Density-matrix conditions for a 12-site piece of the triangular lattice in the Hubbard model

The sites, with one orbital each, lie on a triangular grid:

   1               2
 3   4   5       6   7
       8   9  10  11
            12

The 18 nearest-neighbour bonds are 3–4–5, 6–7, 8–9–10–11, 1–3, 1–4, 2–6, 2–7, 4–8, 5–8, 5–9, 6–10, 6–11, 7–11, 9–12 and 10–12. The Hamiltonian is H = −t Σ hᵢⱼ + U Σ nᵢ↑nᵢ↓, where hᵢⱼ = Σσ (c†ᵢσ cⱼσ + h.c.) hops along a bond. Here t = 1 and U = 12, so energies are in units of t.

We bound E₀, the lowest energy of this finite lattice model with 11 electrons and any spin, by minimizing ⟨H⟩ under conditions that every two-electron density matrix obeys. The dual solutions are verified in interval arithmetic.

Bounds are rounded outwards (lower ones down, upper ones up). Gaps, gains and their percentages come from the printed numbers.

The one-electron levels are −3.230, −2.794, −1.878, −1.018, −0.122, 0.687, 1 (three times), 1.537, 1.737 and 2.080, so 11 free electrons leave an open shell, with one in the orbital at 0.687. The best determinant found gives E₀ ≤ −4.033 and a Lanczos vector of spin 1/2 over 731,808 determinants gives E₀ ≤ −5.878, a correlation energy of 1.845.

Averaged over spin rotations and the four permutations of the sites that preserve H, the one- and two-electron density matrices have 2967 distinct entries, which fix ⟨H⟩ and are tied by ⟨Σnᵢ⟩ = 11 and ⟨c†c(Σnᵢ − 11)⟩ = 0. Condition D asks for ⟨A†A⟩ ≥ 0 for every combination A of products cc, which gives blocks of 78 singlet and 66 triplet pairs. Alone, it lets all 55 electron pairs take the ground state of two electrons with the one-body terms divided by 10. That energy is at least −0.6067 for a singlet and −0.6025 for a triplet, so E₀ ≥ 55×(−0.6067) = −33.3685. This puts 8.28 electrons in one orbital.

Q does the same for c†c†, and G for c†c less a constant, with 144 charge and 144 spin operators. T1 and T2 ask for ⟨A†A + AA†⟩ ≥ 0 with A made of ccc or of c†cc, in which three-electron terms cancel. Here their terms lie on at most two sites or on one of the 26 connected triples. Symmetry splits the blocks further.

conditions | largest block | seconds | E₀ ≥ | gap/correlation energy
DQ | 57 | 7.8 | −12.548 | 362%
DG | 102 | 14 | −8.498 | 142%
DQG | 102 | 15 | −8.217 | 127%
DQG + T1 | 129 | 23 | −7.238 | 74%
DQG + T2 terms within a bond | 102 | 19 | −7.800 | 104%
DQG + T2 terms on any two sites | 286 | 27 | −7.119 | 67%
DQG + T1 + T2 | 397 | 48 | −6.706 | 45%

The optima found violate the missing conditions by these lowest eigenvalues, for A with a unit vector of coefficients over distinct products of spin orbitals.

optimum | Q (singlet, triplet) | G (charge, spin) | T1 (spin ½, 3/2) | T2 (spin ½, 3/2)
D | −4.4, −4.4 | −20, −37 | −3.5, −2.3 | −18, −17
DQ | imposed | −0.85, −1.1 | −0.18, −0.10 | −1.0, −1.1
DG | −0.10, −0.018 | imposed | −0.11, −0.045 | −0.15, −0.11
DQG | imposed | imposed | −0.11, −0.048 | −0.16, −0.11
DQG + T1 | imposed | imposed | imposed | −0.068, −0.083

A most violated T2 operator at the DQG optimum has 1%, 66% and 33% of its weight on one, two and three sites. Of the 1.511 that T1 and T2 gain together, T1 alone brings 65% and T2 within bonds 28%. Taking one block out of DQG lowers its unrounded bound by 1.777 for D's singlets, 0.671 for G's spin block, 0.279 for Q's singlets and 0.107 for G's charge block, and by under 0.001 for D's triplets or Q's triplets. Some of the uncertified optimal moments compare with the symmetry-averaged trial state's as follows.

moment | DQ | DQG | all five | trial state
⟨n₁⟩ | 0.929 | 0.936 | 0.955 | 0.976
⟨n₂⟩ | 0.935 | 0.937 | 0.955 | 0.973
⟨n₄⟩ | 0.895 | 0.904 | 0.904 | 0.945
⟨n₅⟩ | 0.913 | 0.904 | 0.898 | 0.881
⟨n₆⟩ | 0.893 | 0.891 | 0.881 | 0.895
⟨n₁↑n₁↓⟩ | 0.006 | 0.011 | 0.015 | 0.015
⟨n₂↑n₂↓⟩ | 0.008 | 0.009 | 0.014 | 0.014
⟨n₄↑n₄↓⟩ | 0.006 | 0.012 | 0.023 | 0.020
⟨n₅↑n₅↓⟩ | 0.005 | 0.013 | 0.018 | 0.017
⟨n₆↑n₆↓⟩ | 0.005 | 0.013 | 0.021 | 0.021
⟨h₁₃⟩ | 1.100 | 0.653 | 0.550 | 0.665
⟨h₁₄⟩ | 0.733 | 0.543 | 0.461 | 0.249
⟨h₂₆⟩ | 0.563 | 0.555 | 0.496 | 0.371
⟨h₂₇⟩ | 1.109 | 0.579 | 0.514 | 0.576
⟨h₄₅⟩ | 0.670 | 0.530 | 0.523 | 0.324
⟨S₁·S₃⟩ | −1.396 | −0.424 | −0.374 | −0.690
⟨S₁·S₄⟩ | −0.590 | −0.221 | −0.172 | −0.015
⟨S₂·S₆⟩ | −0.306 | −0.254 | −0.255 | −0.215
⟨S₂·S₇⟩ | −1.384 | −0.329 | −0.349 | −0.602
natural occupation 5 | 1.622 | 1.113 | 1.054 | 1.176
natural occupation 6 | 0.447 | 0.775 | 0.797 | 0.914
natural occupation 7 | 0.416 | 0.616 | 0.680 | 0.782

As the electron number N varies, the first three rungs give these lower bounds.

N | best determinant | trial spin | E₀ ≤ | DQ | DG | DQG | last gap/correlation energy
7 | −8.571 | 1/2 | −11.925 | −15.281 | −12.840 | −12.651 | 22%
8 | −7.953 | 0 | −11.453 | −15.753 | −12.730 | −12.432 | 28%
9 | −7.076 | 1/2 | −10.377 | −15.614 | −12.157 | −11.746 | 41%
10 | −5.748 | 0 | −8.492 | −14.589 | −10.880 | −10.400 | 70%
11 | −4.033 | 1/2 | −5.878 | −12.548 | −8.498 | −8.217 | 127%
12 | −2.157 | 0 | −3.066 | −8.319 | −4.274 | −4.086 | 112%
13 | 7.700 | 1/2 | 6.646 | 0.819 | 2.185 | 4.408 | 212%